Extending a lower bound as orbitals are added: 8 electrons in 8 orbitals of methyl vinyl ether with its C4–H9 and C4–H10 bonds stretched to 1.95 Å

Methyl vinyl ether (C₃H₆O, SMILES COC=C, with its heavy atoms numbered from the left), with its C4–H9 and C4–H10 bonds stretched from 1.07 to 1.95 Å. Bond lengths in Å: O–C3 1.36; C3–C4 1.32. We keep 8 electrons in 8 localized RHF/6-31G* orbitals, and freeze the other 24. Filled in the mean field: 1 = σ(O–C3), 2 = σ(C4–H10), 3 = π(C3–C4), 4 = σ(H9–C4–H10). Empty: 5 = σ*(C4–H10), 6 = σ*(C4–H9), 7 = π*(C3–C4), 8 = σ*(O–C3).

Let a_p and b_p remove an up and a down electron from orbital p, and E_pq = a_p†a_q + b_p†b_q. Then H = Σ h_pq E_pq + ½ Σ (pq|rs) (E_pq E_rs − δ_qr E_ps) is defined by these rounded integrals, with h_pq = h_qp and (pq|rs) = (qp|rs) = (rs|pq). Any others are set to zero. That can drop small repulsion integrals, apart from their mean field, which we add to h. With that and the rounding, this H is only a model of the active space. Energies are in millihartree.
h11 = −3394, h22 = −2751, h33 = −2834, h44 = −2334, h55 = −2321, h66 = −2330, h77 = −2573, h88 = −2264, h12 = 6, h14 = 106, h15 = 22, h16 = −19, h18 = 105, h24 = −18, h25 = −357, h26 = −196, h37 = 89, h45 = 231, h46 = −389, h48 = −27, h56 = 122, h58 = 46, h68 = −16
(11|11) = 845, (11|22) = 211, (11|33) = 355, (11|44) = 196, (11|55) = 219, (11|66) = 208, (11|77) = 407, (11|88) = 723, (22|22) = 475, (22|33) = 349, (22|44) = 359, (22|55) = 440, (22|66) = 395, (22|77) = 350, (22|88) = 227, (33|33) = 473, (33|44) = 288, (33|55) = 328, (33|66) = 340, (33|77) = 468, (33|88) = 387, (44|44) = 363, (44|55) = 344, (44|66) = 399, (44|77) = 282, (44|88) = 211, (55|55) = 513, (55|66) = 323, (55|77) = 327, (55|88) = 233, (66|66) = 521, (66|77) = 336, (66|88) = 229, (77|77) = 494, (77|88) = 439, (88|88) = 692
(17|17) = 14, (18|18) = 179, (23|23) = 27, (24|24) = 88, (25|25) = 105, (26|26) = 61, (27|27) = 33, (35|35) = 11, (36|36) = 11, (37|37) = 135, (38|38) = 14, (45|45) = 81, (46|46) = 123, (56|56) = 27, (57|57) = 13, (67|67) = 13, (78|78) = 26
(11|14) = −14, (11|15) = −22, (11|16) = 40, (11|18) = 93, (11|24) = −11, (11|25) = 27, (11|37) = 105, (11|45) = −21, (11|46) = 45, (11|48) = 34, (11|56) = −27, (22|18) = −21, (22|24) = −12, (22|25) = 85, (22|26) = 60, (22|37) = −103, (22|45) = −20, (22|46) = 75, (22|48) = −18, (22|56) = −14, (22|58) = 10, (22|68) = −19, (33|14) = −14, (33|18) = −63, (33|25) = 76, (33|26) = 49, (33|45) = −57, (33|46) = 85, (33|56) = −45, (33|68) = −15, (44|16) = −11, (44|18) = −20, (44|24) = 28, (44|25) = 13, (44|37) = −56, (44|45) = −22, (44|48) = −15, (55|18) = −20, (55|24) = −79, (55|25) = 26, (55|26) = 27, (55|28) = 10, (55|37) = −80, (55|45) = 39, (55|46) = 88, (55|48) = −14, (55|56) = −22, (55|68) = −17, (66|16) = −16, (66|18) = −27, (66|24) = 89, (66|25) = 61, (66|26) = 35, (66|28) = −11, (66|37) = −83, (66|45) = −82, (66|46) = −14, (66|48) = −19, (66|58) = 10, (66|68) = −11, (77|14) = −14, (77|18) = −64, (77|25) = 80, (77|26) = 53, (77|37) = 16, (77|45) = −54, (77|46) = 83, (77|48) = 10, (77|56) = −41, (77|58) = 10, (77|68) = −16, (88|14) = −16, (88|15) = −17, (88|16) = 31, (88|18) = 33, (88|25) = 32, (88|26) = 15, (88|37) = 112, (88|45) = −28, (88|46) = 50, (88|48) = 33, (88|56) = −31
(13|17) = 10, (13|38) = −11, (13|78) = −14, (17|38) = −12, (17|78) = −15, (18|37) = −31, (18|68) = 14, (23|27) = −29, (23|35) = 12, (23|57) = −15, (23|67) = −12, (24|25) = 14, (24|26) = 19, (24|28) = −11, (24|45) = −51, (24|46) = −38, (25|26) = 29, (25|37) = −40, (25|45) = −66, (25|46) = 33, (25|56) = −20, (25|58) = 10, (26|37) = −29, (26|45) = −10, (26|46) = 59, (26|56) = −10, (26|68) = −10, (27|35) = −13, (27|36) = −10, (27|57) = 17, (27|67) = 14, (35|57) = −11, (36|67) = −11, (37|45) = 17, (37|46) = −30, (37|48) = 18, (38|78) = 18, (45|56) = 21, (46|56) = −40, (46|68) = −15

We have numbered the empty orbitals roughly in order of falling occupation, from a preliminary diagonalization of the whole active space. We begin with orbitals 1 to 6, dropping every term of H that has another, and then bring back the others one at a time. H, E₀, the operators and the sums over orbitals always refer to the orbitals kept so far.

E₀ is the lowest energy of this finite-basis H for 8 electrons with total spin 0. ⟨H⟩ is linear in the moments γ_pq = ⟨E_pq⟩ and Γ(pq|rs) = ⟨E_pq E_rs⟩ − δ_qr γ_ps, the spin-free one- and two-electron reduced density matrices (RDMs). As H is real, we can take the state to be real, with γ_pq = γ_qp and Γ(pq|rs) = Γ(rs|pq) = Γ(qp|sr). Minimizing ⟨H⟩ over all values of the moments that meet a chosen set of necessary conditions is a semidefinite program, and gives a lower bound (the variational 2-RDM method, or bootstrap).

Our operators are the excitations E_pq, the triplet excitations M_pq = √6 b_p†a_q, the singlet pairs S_pq = b_q a_p + b_p a_q, the triplet pairs T_pq = √6 a_q a_p, the hole pairs S† and T†, and c_p = √2 a_p and c†. The square roots only clear fractions. Averaging a state over all directions of its spin leaves γ and Γ unchanged, so we always do so, for trial states too. Then γ and Γ determine the averages of our operators' products. Normal ordering gives
⟨E_pq†E_rs⟩ = δ_pr γ_qs + Γ(qp|rs)
⟨S_pq†S_rs⟩ = Γ(pr|qs) + Γ(ps|qr)
⟨c_p†c_q⟩ = γ_pq

The N-representability conditions that we impose are:
- Sum rules, two for the number of electrons and one for the total spin: Σ γ_pp = 8, Σ_r Γ(pq|rr) = 7γ_pq and Σ_r Γ(pr|rq) = −2γ_pq.
- Box bounds: 0 ≤ γ_pp ≤ 2, 0 ≤ Γ(pp|qq) ≤ 4, and any other γ is within ±1 and Γ within ±2.
- ⟨A†A⟩ ≥ 0 for each single operator A above.
- The square O†O has ⟨O†O⟩ ≥ 0 for every real combination O of the operators in a chosen basis, so that their moment matrix ⟨A†B⟩ is positive semidefinite. It has a block for each type of operator, and the constant 1 counts as type E. Complete blocks give the P (S, T), Q (S†, T†) and G (E, M) conditions.

This H is small enough to diagonalize, so we do that first. To make a trial state, we take the main kets of the exact lowest state, and optimize and round their amplitudes. This trial state, which we don't normalize, gives an upper bound. In its kets, pq creates the singlet pair a_p†b_q† + a_q†b_p†, and pp creates a_p†b_p†.
ψ = 200|11 22 33 44⟩ − 42|11 22 33 66⟩ − 29|11 22 33 55⟩ − 27|11 33 44 55⟩ − 26|11 24 33 55⟩ + 20|11 24 33 66⟩ − 12|11 22 33 56⟩ − 12|11 33 44 66⟩ + 12|11 33 55 66⟩ − 6|11 33 44 56⟩ − 4|11 25 33 46⟩ + 4|11 25 33 66⟩ + 4|11 26 33 55⟩ − 3|11 25 33 44⟩ − 3|11 26 33 44⟩ + 3|11 26 33 45⟩ − 2|11 22 44 66⟩ + 2|11 33 45 66⟩ − 2|11 33 46 55⟩ + 2|14 22 33 66⟩ − |12 33 44 55⟩ + |12 33 44 66⟩ + |14 22 33 55⟩
Its energy is U ≈ −13758.357, and its correlation energy, counted from its first ket, is 90. The orbitals hold 2.00, 1.90, 2.00, 1.82, 0.15 and 0.14 electrons, each rounded separately. By the gap we mean U minus the lower bound, and by a gain or loss a rise or fall of the lower bound. We also solve with complete blocks beforehand, and use that bound and E₀ to judge our progress and decide when to stop.

We start with these operators in the basis:
Complete blocks: S†, T†
The bound is then −14040.6.

At each step we look for single operators or small groups that would rule out the current minimizer, and shortlist them, mainly by cheap estimates that use ψ. We try each candidate by solving again, and keep the one that raises the bound most per operator. Those that we show or work through are picked afterwards: the winner, and a sample that favours large gains and violations. Choices are made before rounding, and ties or very near ties are broken arbitrarily. Gains, losses and computed bounds follow from the rounded gaps, so a very small gain or loss shows as zero. Moments, matrix entries, weights and other diagnostics are each rounded from unrounded values, so they can disagree in the last digits, or show as zero when small. Numbers are computed in floating point unless they are called proved. Proved bounds are rounded outwards, and the windows between them come from the printed numbers, as do percentages. By the minimizer we mean the optimal moments, taken near their analytic centre if they aren't unique.

If a square averages to −v at the minimizer, forcing it up to zero should raise the bound by about kv²/2, where k is its stiffness. A new operator often gains more than that, since it allows other squares too. One extra solve gives the stiffness of every square: 1/k = gᵀ(∇²Φ)⁻¹g, where g is the gradient of that average with respect to the independent moments, and Φ = −μ Σ log det is the interior-point solver's barrier, summed over the blocks and scalar inequalities, at the central path's point with μ = gap/200.

Step 1. The gap is 282.2. We try 13 candidates, and show 7.
The off-diagonal moments that lower the minimizer's energy most, relative to ψ, are γ46 = 0.24 (0.00 in ψ; coefficient −778 in ⟨H⟩, counting every term with this moment), γ26 = 0.27 (−0.02 in ψ; coefficient −392 in ⟨H⟩) and Γ(33|45) = 0.81 (0.00 in ψ; coefficient −114 in ⟨H⟩).
add | lowest eigenvector of the enlarged matrix | eigenvalue −v | eigenvector's square in ψ | k | kv²/2 | gain
E55, E56, E65 | 0.6 E56 + 0.6 E65 − 0.5 E55 | −2.0 | 0.14 | 28 | 56 | 40.1
M46, M65 | 0.7 M65 + 0.7 M46 | −1.5 | 0.33 | 61 | 69 | 42.1
M56, M65 | 0.7 M56 − 0.7 M65 | −4.0 | 0.44 | 7.6 | 61 | 29.4
S45, S66 | 0.8 S66 − 0.6 S45 | −1.1 | 0.16 | 200 | 121 | 47.4
S46, S56 | 0.8 S46 − 0.6 S56 | −0.61 | 0.022 | 160 | 30 | 39.0
S55, S66 | 0.7 S55 + 0.7 S66 | −2.8 | 0.30 | 20 | 78 | 30.3
S56, S66 | 0.7 S66 + 0.7 S56 | −1.5 | 0.20 | 26 | 29 | 22.2
We keep S45 and S66.

In tables, O combines the new operators, and perhaps some already in the basis, so that its square has a negative average at the minimizer.

Steps 2 to 12, showing only what we keep:
step | gap | add | O | ⟨O†O⟩ | in ψ | gain
2 | 234.8 | S55 | S55 + 0.9 S66 | −2.1 | 0.55 | 20.6
3 | 214.2 | S44 | S66 − 0.6 S45 + 0.5 S44 | −0.86 | 0.39 | 19.8
4 | 194.4 | S46 | S46 − 0.8 S66 | −0.54 | 0.19 | 26.3
5 | 168.1 | S56 | S56 − 0.8 S46 − 0.6 S55 | −1.3 | 0.07 | 37.5
6 | 130.6 | S24 | S55 + 0.5 S45 − 0.4 S24 | −0.20 | 0.21 | 14.7
7 | 115.9 | S22 | S55 + 0.4 S22 + 0.4 S66 | −0.29 | 0.45 | 18.2
8 | 97.7 | E25, E46, E52, E64 | E46 + 0.9 E25 + 0.6 E52 + 0.6 E64 | −1.8 | 0.59 | 47.9
9 | 49.8 | S25 | S25 − S55 + 0.4 S24 | −0.50 | 0.24 | 8.8
10 | 41.0 | E45, E62 | E45 − 0.8 E25 − 0.4 E62 − 0.4 E64 | −0.45 | 0.74 | 18.1
11 | 22.86 | E54 | E25 − E45 + 0.3 E52 − 0.3 E54 + 0.3 E62 + 0.2 E64 | −0.048 | 0.19 | 4.38
12 | 18.48 | E26, E55, E56 | E56 − 0.9 E26 − 0.7 E25 − 0.4 E55 − 0.3 E64 | −0.20 | 0.24 | 11.13

With 19 operators added, the gap is 7.35. We stop here to keep the program small. We try removing each operator in turn, but drop none.

The sum-of-squares certificate for the conditions that we chose, rounded to rational numbers and verified in exact arithmetic, proves E₀ ≥ −13765.71.

With the trial state, we have proved −13765.71 ≤ E₀ ≤ −13758.35, a window of 7.36, or 8.2% of ψ's correlation energy. Our earlier diagonalization gave E₀ ≈ −13758.70, so the lower bound is off by 7.01 and the upper by 0.35.

Now bring back orbital 7, π*(C3–C4). That can lower E₀, so the last lower bound need not hold.

As before, we first diagonalize H, solve with complete blocks, and make a trial state:
ψ = 100|11 22 33 44⟩ − 21|11 22 33 66⟩ − 18|11 22 44 77⟩ − 14|11 22 33 55⟩ − 13|11 33 44 55⟩ − 12|11 24 33 55⟩ + 10|11 24 33 66⟩ − 6|11 22 33 56⟩ − 6|11 33 44 66⟩ + 6|11 33 55 66⟩ + 4|11 22 66 77⟩ − 4|11 23 44 57⟩ + 3|11 22 55 77⟩ − 3|11 33 44 56⟩ + 3|11 44 55 77⟩ + 2|11 22 37 46⟩ − 2|11 23 44 67⟩ + 2|11 24 55 77⟩ − 2|11 24 66 77⟩ − 2|11 25 33 44⟩ + 2|11 25 33 66⟩ + 2|11 26 33 45⟩ + 2|11 26 33 55⟩ − 2|11 33 44 77⟩ + |11 22 34 57⟩ + |11 23 57 66⟩ − |11 25 33 46⟩ + |11 33 45 66⟩ − |11 55 66 77⟩ + |14 22 33 66⟩
Its energy is U ≈ −13787.998, and its correlation energy, counted from its first ket, is 120. The orbitals hold 2.00, 1.90, 1.93, 1.82, 0.14, 0.14 and 0.07 electrons.

With the basis that we have, the bound is −18091.

The dual solution is a certificate: it writes ⟨H⟩ as the bound plus nonnegative terms, such as weighted squares. A term's slack is its value in ψ, so the slacks add up to the gap and show where the bound, or ψ, falls short. In a tight certificate, an operator's square can therefore have a large weight only if the operator nearly annihilates ψ. A certificate's split into squares isn't unique, so squares that we quote in different places can come from different splits.

No operator in the basis acts on the new orbital yet. So for as long as box bounds account for over 30% of the gap, we try whole classes of operators that do, and keep the class that gains most per operator if it closes at least a fifth of the gap. The gap is 4303.
Slack in each block or other part of the certificate, leaving out any that rounds to zero: box bounds 4191, single operators 11, E 13, S 20, S† 55, T† 13.
Terms with most slack, taking at most one from each block: 235(2 + Γ(11|37)) has 470; 181(2 − Γ(22|37)) has 361.
Off the diagonal, the energy is lowered most by Γ(11|37) = −2 (0.00 in ψ; coefficient 210 in ⟨H⟩), Γ(22|37) = 2 (0.00 in ψ; coefficient −206 in ⟨H⟩) and Γ(37|66) = 2 (0.00 in ψ; coefficient −166 in ⟨H⟩).
add | gain
E17, E27, E37, E47, E57, E67 | 1145
E17, E27, E37, E47, E57, E67, E71, E72, E73, E74, E75, E76, E77 | 1824
E71, E72, E73, E74, E75, E76 | 849
M17, M27, M37, M47, M57, M67 | 238
M17, M27, M37, M47, M57, M67, M71, M72, M73, M74, M75, M76, M77 | 824
M71, M72, M73, M74, M75, M76 | 61
S17, S27, S37, S47, S57, S67, S77 | 784
S17†, S27†, S37†, S47†, S57†, S67†, S77† | 2524
T17, T27, T37, T47, T57, T67 | 119
T17†, T27†, T37†, T47†, T57†, T67† | 338
We keep S17†, S27†, S37†, S47†, S57†, S67† and S77†.

The gap is 1779.
Slack by part: box bounds 1530, single operators 16, E 16, S 14, S† 192, T† 11.
Off the diagonal, the energy is lowered most by Γ(22|37) = 2 (0.00 in ψ; coefficient −206 in ⟨H⟩), Γ(11|37) = −1.59 (0.00 in ψ; coefficient 210 in ⟨H⟩) and Γ(37|66) = 2 (0.00 in ψ; coefficient −166 in ⟨H⟩).
add | gain
E17, E27, E37, E47, E57, E67 | 787
E17, E27, E37, E47, E57, E67, E71, E72, E73, E74, E75, E76, E77 | 869
E71, E72, E73, E74, E75, E76 | 651
M17, M27, M37, M47, M57, M67 | 37
M17, M27, M37, M47, M57, M67, M71, M72, M73, M74, M75, M76, M77 | 102
M71, M72, M73, M74, M75, M76 | 0
S17, S27, S37, S47, S57, S67, S77 | 71
T17, T27, T37, T47, T57, T67 | 33
T17†, T27†, T37†, T47†, T57†, T67† | 1417
We keep T17†, T27†, T37†, T47†, T57† and T67†.

Step 1. The gap is 362. We try 30 candidates, and show 8.
Terms with most slack: the square of S37† + 0.92 S77† + 0.87 S33† + 0.3 S22† + … with weight 35 has 82; the square of T23† − 0.6 T67† − 0.48 T34† − 0.38 T36† + … with weight 21 has 57; the square of E56 − 0.97 E46 − 0.8 E25 − 0.7 E26 + … with weight 28 has 18.
(a) The minimizer has Γ(46|55) = 0.341 (−0.01 in ψ; coefficient 176 in ⟨H⟩), γ44 = 1.561 (1.82 in ψ), Γ(24|64) = −0.160 (−0.01 in ψ; coefficient −76 in ⟨H⟩), γ55 = 0.67, γ66 = 0.71, Γ(24|42) = −1.279, Γ(24|55) = 0.292, Γ(46|64) = −0.25 and Γ(55|55) = 0.12. For O = E24 + 0.8 E46 − 0.7 E55,
⟨O†O⟩ = [γ44 + Γ(24|42)] + 0.64[γ66 + Γ(46|64)] + 0.49[γ55 + Γ(55|55)] + 1.6Γ(24|64) − 1.4Γ(24|55) − 1.12Γ(46|55) = 0.282 + 0.294 + 0.387 − 0.256 − 0.409 − 0.382 = −0.084, against 0.17 in ψ.
Adding E24 would give the enlarged matrix the lowest eigenvalue −0.19, whose eigenvector's square has stiffness 150, which suggests a gain of 3. It gains 6.
(b) The minimizer has Γ(57|67) = 1.22 (0.00 in ψ; coefficient 0 in ⟨H⟩), Γ(55|66) = 1.07, Γ(56|65) = −0.12 and Γ(77|77) = 0. For O = S77 − 0.8 S56,
⟨O†O⟩ = 2Γ(77|77) + 0.64[Γ(55|66) + Γ(56|65)] − 3.2Γ(57|67) = 0.00 + 0.61 − 3.90 = −3.29, against 0.14 in ψ.
Adding S77 would give eigenvalue −2.9 and stiffness 19, so we expect 80. It gains 35.
(c) The minimizer has Γ(37|46) = 0.93 (0.07 in ψ; coefficient −60 in ⟨H⟩), Γ(25|73) = 0.54 (−0.03 in ψ; coefficient −80 in ⟨H⟩), γ77 = 0.01, Γ(25|46) = −0.32, Γ(25|52) = −0.39 and Γ(37|73) = 0. For O = E37 − 0.6 E25 − 0.5 E64,
⟨O†O⟩ = [γ77 + Γ(37|73)] + 0.36[γ55 + Γ(25|52)] + 0.25[γ44 + Γ(46|64)] − 1.2Γ(25|73) − Γ(37|46) + 0.6Γ(25|46) = 0.01 + 0.10 + 0.33 − 0.65 − 0.93 − 0.19 = −1.33, against 0.46 in ψ.
Adding E37 would give eigenvalue −1.4 and stiffness 150, so we expect 147. It gains 121.
Gains from other candidates: E37, E73 and E77 → 212; E67 and E75 → 17; M37 and M77 → 31; S26 → 3; S37 → 35.
We keep E37, which moves an electron from π*(C3–C4) to π(C3–C4). Since E37 puts an electron into the nearly full π(C3–C4), it nearly annihilates ψ, and its square averages to only 0.069 there. The new certificate has E37 in the square of E37 − 0.24 E25 − 0.24 E64 − 0.23 E52 + …, with weight 114, and its cross terms with E37 supply −54 of the coefficient −60 of Γ(37|46) in ⟨H⟩.

Step 2. The gap is 241.3. We try 30 candidates, and show 8.
Slack by part: single operators 5, E 27, S 10, S† 167, T† 32.
Off the diagonal, the energy is lowered most by γ46 = 0.15 (0.00 in ψ; coefficient −778 in ⟨H⟩), Γ(33|56) = 1.26 (0.09 in ψ; coefficient −90 in ⟨H⟩) and Γ(46|77) = −0.60 (0.00 in ψ; coefficient 166 in ⟨H⟩).
add | eigenvector | −v | in ψ | k | kv²/2 | gain
1 | 0.8 E37 − 0.4 E56 − 0.2 E55 + 0.4 + … | −0.15 | 0.21 | 420 | 4.7 | 7.1
E57, E67 | 0.7 E57 − 0.7 E67 | −1.2 | 0.07 | 29 | 21 | 17.6
E65 | 0.6 E45 + 0.5 E65 − 0.4 E46 − 0.3 E37 + … | −0.26 | 0.11 | 130 | 4.4 | 8.5
E77 | 0.7 E77 + 0.4 E37 + 0.3 E46 − 0.2 E55 + … | −1.1 | 0.13 | 39 | 24 | 53.6
M37, M65, M77 | 0.7 M77 − 0.6 M37 + 0.4 M65 | −2.7 | 0.13 | 13 | 47 | 48.3
M37, M77 | 0.7 M37 − 0.7 M77 | −2.0 | 0.11 | 21 | 42 | 35.4
M67, M75, M76 | 0.7 M67 − 0.5 M76 + 0.5 M75 | −3.6 | 0.23 | 2.8 | 18 | 9.9
S77 | 0.7 S77 + 0.4 S66 − 0.4 S56 + 0.3 S55 + … | −2.9 | 0.12 | 11 | 46 | 28.5
We keep E77, which counts the electrons in π*(C3–C4).

Steps 3 to 13, showing only what we keep:
step | gap | add | O | ⟨O†O⟩ | in ψ | gain
3 | 187.7 | E73 | E37 + 0.7 E77 + 0.5 E73 | −0.56 | 0.27 | 38.0
4 | 149.7 | S77 | S77 − 0.7 S56 + 0.7 S66 | −3.4 | 0.22 | 19.4
5 | 130.3 | S26 | S25 − 0.9 S26 | −0.65 | 0.066 | 17.2
6 | 113.1 | E66 | E37 − E66 + 0.5 E73 | −1.5 | 0.47 | 21.3
7 | 91.8 | E24 | E24 − 0.7 E55 + 0.7 E66 | −0.46 | 0.073 | 12.9
8 | 78.9 | S37 | S37 − 0.7 S66 − 0.6 S55 | −0.66 | 0.26 | 10.5
9 | 68.4 | S33 | S37 + S77 + 0.3 S33 | −0.24 | 0.065 | 7.9
10 | 60.5 | E65 | E37 − E65 − 0.8 E45 + 0.5 E66 | −0.39 | 0.23 | 8.6
11 | 51.9 | E22, E33 | E37 − 0.8 E22 + 0.8 E33 + 0.3 E73 | −0.17 | 0.20 | 12.3
12 | 39.6 | E44 | E24 + E45 + E66 − E77 − 0.8 E33 + 0.8 E44 | −0.20 | 0.13 | 3.6
13 | 36.0 | E42 | E24 − 0.8 E55 + 0.7 E66 + 0.6 E42 + 0.4 E56 − 0.3 E65 | −0.034 | 0.032 | 2.4

With 27 operators added, the gap is 33.6. We stop here to keep the program small. We try removing each operator in turn, and drop T23†, T27†, T35†, T36†, T56†, T57† and T67†, which add little. The gap is then 33.9.

The sum-of-squares certificate for the conditions that we chose, rounded to rational numbers and verified in exact arithmetic, proves E₀ ≥ −13822.0.

With the trial state, we have proved −13822.0 ≤ E₀ ≤ −13787.9, a window of 34.1, or 28% of ψ's correlation energy. Our earlier diagonalization gave E₀ ≈ −13791.5, so the lower bound is off by 30.5 and the upper by 3.6.

Now bring back orbital 8, σ*(O–C3).

As before, we first diagonalize H, solve with complete blocks, and make a trial state:
ψ = 100|11 22 33 44⟩ − 21|11 22 33 66⟩ − 18|11 22 44 77⟩ − 14|11 22 33 55⟩ − 13|11 33 44 55⟩ − 12|11 24 33 55⟩ + 9|11 24 33 66⟩ − 8|22 33 44 88⟩ − 6|11 22 33 56⟩ − 6|11 33 44 66⟩ + 6|11 33 55 66⟩ + 4|11 22 66 77⟩ − 4|11 23 44 57⟩ − 3|11 33 44 56⟩ + 3|11 44 55 77⟩ + 2|11 22 37 46⟩ + 2|11 22 55 77⟩ − 2|11 23 44 67⟩ + 2|11 24 55 77⟩ − 2|11 24 66 77⟩ − 2|11 25 33 44⟩ + 2|11 25 33 66⟩ + 2|11 26 33 45⟩ + 2|11 26 33 55⟩ − 2|11 33 44 77⟩ + 2|22 33 66 88⟩ − |11 22 33 68⟩ + |11 22 34 57⟩ − |11 22 37 48⟩ + |11 23 57 66⟩ − |11 25 33 46⟩ + |11 33 45 66⟩ − |11 55 66 77⟩ − |13 22 44 78⟩ + |14 22 33 66⟩ + |22 33 55 88⟩ + |22 44 77 88⟩ + |24 33 55 88⟩ − |24 33 66 88⟩ + |33 44 55 88⟩
Its energy is U ≈ −13802.537, and its correlation energy, counted from its first ket, is 135. The orbitals hold 1.99, 1.90, 1.93, 1.82, 0.14, 0.13, 0.07 and 0.01 electrons, each rounded separately.

With the basis that we have, the bound is −18957.

The gap is 5154.
Slack by part: box bounds 4911, single operators 18, E 60, S 12, S† 140, T† 13.
Terms with most slack: 226(2 + Γ(37|88)) has 452; 226(2 + Γ(11|18)) has 452.
Off the diagonal, the energy is lowered most by Γ(37|88) = −2 (0.00 in ψ; coefficient 224 in ⟨H⟩), Γ(11|18) = −2 (0.00 in ψ; coefficient 186 in ⟨H⟩) and Γ(18|18) = −2 (−0.15 in ψ; coefficient 179 in ⟨H⟩).
add | gain
E18, E28, E38, E48, E58, E68, E78 | 1738
E18, E28, E38, E48, E58, E68, E78, E81, E82, E83, E84, E85, E86, E87, E88 | 3525
E81, E82, E83, E84, E85, E86, E87 | 1559
M18, M28, M38, M48, M58, M68, M78 | 360
M18, M28, M38, M48, M58, M68, M78, M81, M82, M83, M84, M85, M86, M87, M88 | 1297
M81, M82, M83, M84, M85, M86, M87 | 239
S18, S28, S38, S48, S58, S68, S78, S88 | 1503
S18†, S28†, S38†, S48†, S58†, S68†, S78†, S88† | 2852
T18, T28, T38, T48, T58, T68, T78 | 64
T18†, T28†, T38†, T48†, T58†, T68†, T78† | 310
We keep S18†, S28†, S38†, S48†, S58†, S68†, S78† and S88†.

The gap is 2302.
Off the diagonal, the energy is lowered most by Γ(37|88) = −2 (0.00 in ψ; coefficient 224 in ⟨H⟩), Γ(18|77) = 2 (0.00 in ψ; coefficient −128 in ⟨H⟩) and Γ(18|33) = 1.90 (0.00 in ψ; coefficient −126 in ⟨H⟩).
add | gain
E18, E28, E38, E48, E58, E68, E78 | 1281
E18, E28, E38, E48, E58, E68, E78, E81, E82, E83, E84, E85, E86, E87, E88 | 1947
E81, E82, E83, E84, E85, E86, E87 | 1022
M18, M28, M38, M48, M58, M68, M78 | 167
M18, M28, M38, M48, M58, M68, M78, M81, M82, M83, M84, M85, M86, M87, M88 | 353
M81, M82, M83, M84, M85, M86, M87 | 13
S18, S28, S38, S48, S58, S68, S78, S88 | 220
T18, T28, T38, T48, T58, T68, T78 | 581
T18†, T28†, T38†, T48†, T58†, T68†, T78† | 1099
We keep E18, E28, E38, E48, E58, E68 and E78.

Step 1. The gap is 1021. We try 30 candidates, and show 9.
Slack by part: box bounds 224, single operators 18, E 141, S 7, S† 615, T† 16.
Off the diagonal, the energy is lowered most by Γ(37|88) = −2 (0.00 in ψ; coefficient 224 in ⟨H⟩), Γ(11|37) = −1.75 (0.00 in ψ; coefficient 210 in ⟨H⟩), Γ(11|48) = −1.99 (0.00 in ψ; coefficient 68 in ⟨H⟩) and γ18 = −0.54 (0.00 in ψ; coefficient 210 in ⟨H⟩).
add | eigenvector | −v | in ψ | k | kv²/2 | gain
1 | 0.4 E37 + 0.3 E48 + 0.3 E73 + 0.7 + … | −0.81 | 0.11 | 3100 | 1017 | 781
E11 | 0.7 E11 + 0.3 E48 + 0.3 E37 + 0.3 E73 + … | −4.2 | 0.38 | 65 | 573 | 448
E61 | 0.6 E61 + 0.5 E68 + 0.3 E77 − 0.2 E24 + … | −0.70 | 0.70 | 19 | 5 | 7
E75 | 0.7 E78 + 0.5 E75 − 0.5 E38 | −0.29 | 0.044 | 66 | 3 | 3
E88 | 0.7 E88 + 0.4 E37 + 0.4 E73 − 0.2 E55 + … | −3.1 | 0.28 | 270 | 1297 | 559
S38, S78 | 0.8 S78 + 0.6 S38 | −0.90 | 0.006 | 600 | 243 | 143
S48 | 0.7 S77 − 0.6 S48 + 0.3 S37 + 0.1 S33 + … | −0.90 | 0.045 | 20 | 8 | 6
T38, T78 | 0.7 T38 + 0.7 T78 | −2.9 | 0.02 | 220 | 925 | 298
T18† | 0.7 T18† − 0.5 T37† + 0.4 T14† + 0.3 T16† + … | −6.6 | 0.01 | 3.1 | 68 | 126
We keep the constant.

Step 2. The gap is 239.5. We try 30 candidates, and show 11.
(a) The minimizer has Γ(22|58) = −0.84 (0.00 in ψ; coefficient 20 in ⟨H⟩), Γ(22|55) = 0.24, Γ(22|88) = 0.16, Γ(25|52) = −0.10, Γ(25|82) = 0.45 and Γ(28|82) = −0.10. For O = S28 + 0.9 S25,
⟨O†O⟩ = [Γ(22|88) + Γ(28|82)] + 0.81[Γ(22|55) + Γ(25|52)] + 1.8[Γ(22|58) + Γ(25|82)] = 0.06 + 0.11 − 0.70 = −0.53, against 0.074 in ψ.
Adding S28 would give eigenvalue −0.52 and stiffness 170, so we expect 23. It gains 41.1.
(b) The minimizer has γ58 = −0.43 (0.00 in ψ; coefficient 92 in ⟨H⟩), γ68 = 0.42 (0.00 in ψ; coefficient −32 in ⟨H⟩), γ55 = 0.21, γ56 = 0.17, γ66 = 0.22 and γ88 = 0.11. For O = c8 + 0.8 c5 − 0.7 c6,
⟨O†O⟩ = γ88 + 0.64γ55 + 0.49γ66 + 1.6γ58 − 1.4γ68 − 1.12γ56 = 0.11 + 0.13 + 0.11 − 0.69 − 0.59 − 0.19 = −1.12, against 0.11 in ψ.
Adding c5, c6 and c8 would give eigenvalue −0.52 and stiffness 510, so we expect 69. They gain 61.6.
(c) The minimizer has Γ(78|78) = −1.74 (0.00 in ψ; coefficient 26 in ⟨H⟩), γ77 = 0.11 and Γ(78|87) = −0.11. For O = E78 + E87,
⟨O†O⟩ = [γ88 + Γ(78|87)] + [γ77 + Γ(78|87)] + 2Γ(78|78) = 0.00 + 0.00 − 3.48 = −3.48, against 0.08 in ψ.
Adding E87 would give eigenvalue −1.7 and stiffness 32, so we expect 46. It gains 31.6.
Gains from other candidates: E11 → 12.4; E86 → 37.4; M55 and M58 → 30.9; S16 → 4.5; S18 → 8.1; S48 → 11.8; S88 → 35.3; T18† → 11.4.
We keep S28, which takes a singlet pair from σ(C4–H10) and σ*(O–C3). Since S28 takes an electron from the nearly empty σ*(O–C3), it nearly annihilates ψ, and its square averages to only 0.013 there. The new certificate has S28 in the square of S28 + 0.69 S25 − 0.62 S26 − 0.13 S45 + …, with weight 63.

Steps 3 to 13, showing only what we keep:
step | gap | add | O | ⟨O†O⟩ | in ψ | gain
3 | 198.4 | S88 | S77 + S88 | −6.7 | 0.15 | 32.4
4 | 166.0 | E16 | E16 − 0.9 E18 | −0.63 | 0.011 | 17.6
5 | 148.4 | E81 | E18 − 0.5 E37 + 0.3 E81 − 0.2 E73 | −0.15 | 0.12 | 18.0
6 | 130.4 | E86 | E86 − 0.9 E56 − 0.5 E65 + 0.5 E66 | −0.32 | 0.31 | 16.5
7 | 113.9 | E17 | E17 + E38 | −3.9 | <0.01 | 13.4
8 | 100.5 | E85 | E85 − E86 + 0.7 E56 + 0.6 E65 + 0.4 E77 | −0.22 | 0.34 | 12.5
9 | 88.0 | E15 | E15 − 0.9 E18 | −0.52 | 0.011 | 9.7
10 | 78.3 | E11 | (no short one found with round coefficients and a sizeable violation) | – | – | 6.9
11 | 71.4 | E75, E76 | E76 − 0.9 E75 − 0.9 E78 | −1.7 | 0.16 | 6.5
12 | 64.9 | E14 | E14 + 0.3 E22 − 0.3 E33 + 0.2 E66 | −0.053 | 0.036 | 3.3
13 | 61.6 | E84 | E37 + 0.6 E14 + 0.4 E25 + 0.2 E73 + 0.2 E84 | −0.029 | 0.075 | 2.6

With 29 operators added, the gap is 59.0. We stop here to keep the program small. We try removing each operator in turn, and drop 14 that add little. We keep these, with a gap of 61.9:
Block E: all but E12, E13, E21, E23, E27, E31, E32, E34, E35, E36, E41, E43, E47, E51, E53, E57, E61, E63, E67, E71, E72, E74, E82, E83, E87 and E88
Block S: S22, S24, S25, S26, S33, S37, S44, S45, S46, S55, S56, S66, S77, S88
Block S†: all but S58† and S68†
Block T†: T25†, T26†, T37†

The sum-of-squares certificate for the conditions that we chose, rounded to rational numbers and verified in exact arithmetic, proves E₀ ≥ −13864.4. These are some of its main squares:
weight | operator | slack
436 | E55 + 0.93 E22 + 0.83 E44 − 5.11 + … | 2
280 | E18 − 0.17 E33 − 0.17 E77 + 0.39 + … | 3
159 | E66 + 0.6 E44 + 0.57 E24 − 2.73 + … | 2
96 | E25 + 0.48 E46 − 0.48 E45 − 0.49 + … | 3
80 | E37 + 0.29 E77 + 0.23 E33 − 0.55 + … | 2
The sum E33 + E77 counts the electrons in π(C3–C4) and π*(C3–C4) together, and that number fluctuates much less than its parts: its variance is 0.0013 in ψ, against 0.13 for E33 alone.
The sum E33 + E77 counts the electrons in π(C3–C4) and π*(C3–C4) together, and that number fluctuates much less than its parts: its variance is 0.0013 in ψ, against 0.13 for E77 alone.

With the trial state, we have proved −13864.4 ≤ E₀ ≤ −13802.5, a window of 61.9, or 46% of ψ's correlation energy. Our earlier diagonalization gave E₀ ≈ −13808.3, so the lower bound is off by 56.1 and the upper by 5.8.

Here is a summary, with the gaps that complete blocks would leave, alone and with the T1 and T2 conditions (⟨O†O + OO†⟩ ≥ 0 for every cubic O):
orbitals | operators kept | gap | with P, Q and G | with T1 and T2 too
6 | 55 | 7.35 | 2.568 | 0.348
7 | 75 | 33.9 | 15.75 | 4.03
8 | 90 | 61.9 | 23.62 | 6.40